Random pinning in a harmonic two-sublattice honeycomb lattice: the zero-point energy

Atoms of mass 1 (A) and 2 (B) on the infinite two-sublattice honeycomb lattice (every bond joins an A to a B) have one displacement x each. An A site (1/2 of all) has 3 neighbours, and a B site has 3 neighbours. A bond costs ½K(x_i − x_j)², with K = 1, and each site has a tether x². Independently, with probability 1/2, each tether has its stiffness multiplied by 4.
Bound the quantum ground-state energy per atom, e, with ħ = 1.

Bounds and ranges, including those in percent, are rounded outwards (lower ends down, upper ends up). Gaps and other percentages come from the printed bounds.

Let ξ = 1 or 4 be the factor on a tether's stiffness, so that ξ_k = ⟨ξᵏ⟩ = 5/2, 17/2, 65/2, 257/2. With D the force-constant matrix in mass-weighted coordinates, e = ½ tr √D per atom. This is 0.939408 to 0.939409 if every ξ = 1, and 1.411144 to 1.411145 if every ξ = 4. It is jointly concave in the ξ's and, as a trace norm, jointly convex in their square roots. By Jensen's inequality, the uniform crystal with ξ = 5/2 gives e ≤ 1.2001, and that with ξ = 9/4 = ⟨√ξ⟩² gives e ≥ 1.1609. Raising one ξ lowers D^(−1/2), and with it the slope of e in any other, so e is also concave in the probability. Two pure domains thus give e ≥ 1/2 × 0.939408 + 1/2 × 1.411144 ≥ 1.1752.

At most μ₀ = 1 mode per atom can have ω > 0. The moments μ_k = tr Dᵏ per atom are sums over closed walks on the atoms. Staying has the weight (3 + 2ξ)/m on A and (3 + 2ξ)/m on B, and stepping along a bond −K/m. Using one tether j times brings a factor ξ_j:
μ₁ = 9/4 + (3/2)ξ₁ = 6
μ₂ = 57/8 + (15/2)ξ₁ + (5/2)ξ₂ = 377/8
μ₃ = 405/16 + (297/8)ξ₁ + (81/4)ξ₂ + (9/2)ξ₃ = 873/2
μ₄ = 3009/32 + (711/4)ξ₁ + (519/4)ξ₂ + 6ξ₁² + 51ξ₃ + (17/2)ξ₄ = 141713/32

Now 2e sums ω over the modes, and μ_k sums ω²ᵏ. By Hölder's inequality, e ≤ ½√(μ₀μ₁) ≤ 1.2248 and e ≥ ½√(μ₁³/μ₂) ≥ 1.0704. Polynomials that are nonnegative for ω ≥ 0 and have no odd power beyond ω, summed over the modes, do better:
(ω − 2)²(ω − 3)²(ω² + 10ω + 31) = ω⁶ − 32ω⁴ + 583ω² − 1500ω + 1116 ≥ 0, so 3000e ≤ 1116μ₀ + 583μ₁ − 32μ₂ + μ₃, or e ≤ 1.1809.
ω(ω − 2)²(ω − 3)²(31ω³ + 310ω² + 1111ω + 1500) = 31ω⁸ − 842ω⁶ + 8623ω⁴ − 50004ω² + 54000ω ≥ 0, so 108000e ≥ 50004μ₁ − 8623μ₂ + 842μ₃ − 31μ₄, or e ≥ 1.1473.

Such polynomials with n double roots need the moments up to μ_2n, and the best roots are Gauss nodes. The moments are exact, from an expansion in the fluctuations of ξ with the listed number of terms.
n | μ_2n/μ_(2n−1) | terms | e ≥ | e ≤ | gap/upper bound | seconds from n − 1 to n
2 | 10.1 | 34 | 1.1607 | 1.1799 | 1.6% | 0.002
3 | 10.9 | 100 | 1.17489 | 1.17637 | 0.13% | 0.003
4 | 11.1 | 274 | 1.176024 | 1.176244 | 0.019% | 0.005
5 | 11.2 | 730 | 1.176189 | 1.176233 | 0.0037% | 0.007
6 | 11.2 | 1900 | 1.176222 | 1.176230 | 0.00068% | 0.01
In all, 1.176222 ≤ e ≤ 1.176230.

The random mixture lies 0.080% to 0.082% above two pure domains. At other probabilities, with n = 13:
probability | μ₁ | μ₂ | e ≥ | e ≤ | excess over domains
0.1 | 4.2 | 23.125 | 0.986933 | 0.986934 | 0.035% to 0.036%
0.25 | 4.875 | 32.125 | 1.058068 | 1.058069 | 0.068% to 0.069%
0.75 | 7.125 | 62.125 | 1.293914 | 1.293915 | 0.054% to 0.055%
0.9 | 7.8 | 71.125 | 1.364305 | 1.364306 | 0.024% to 0.025%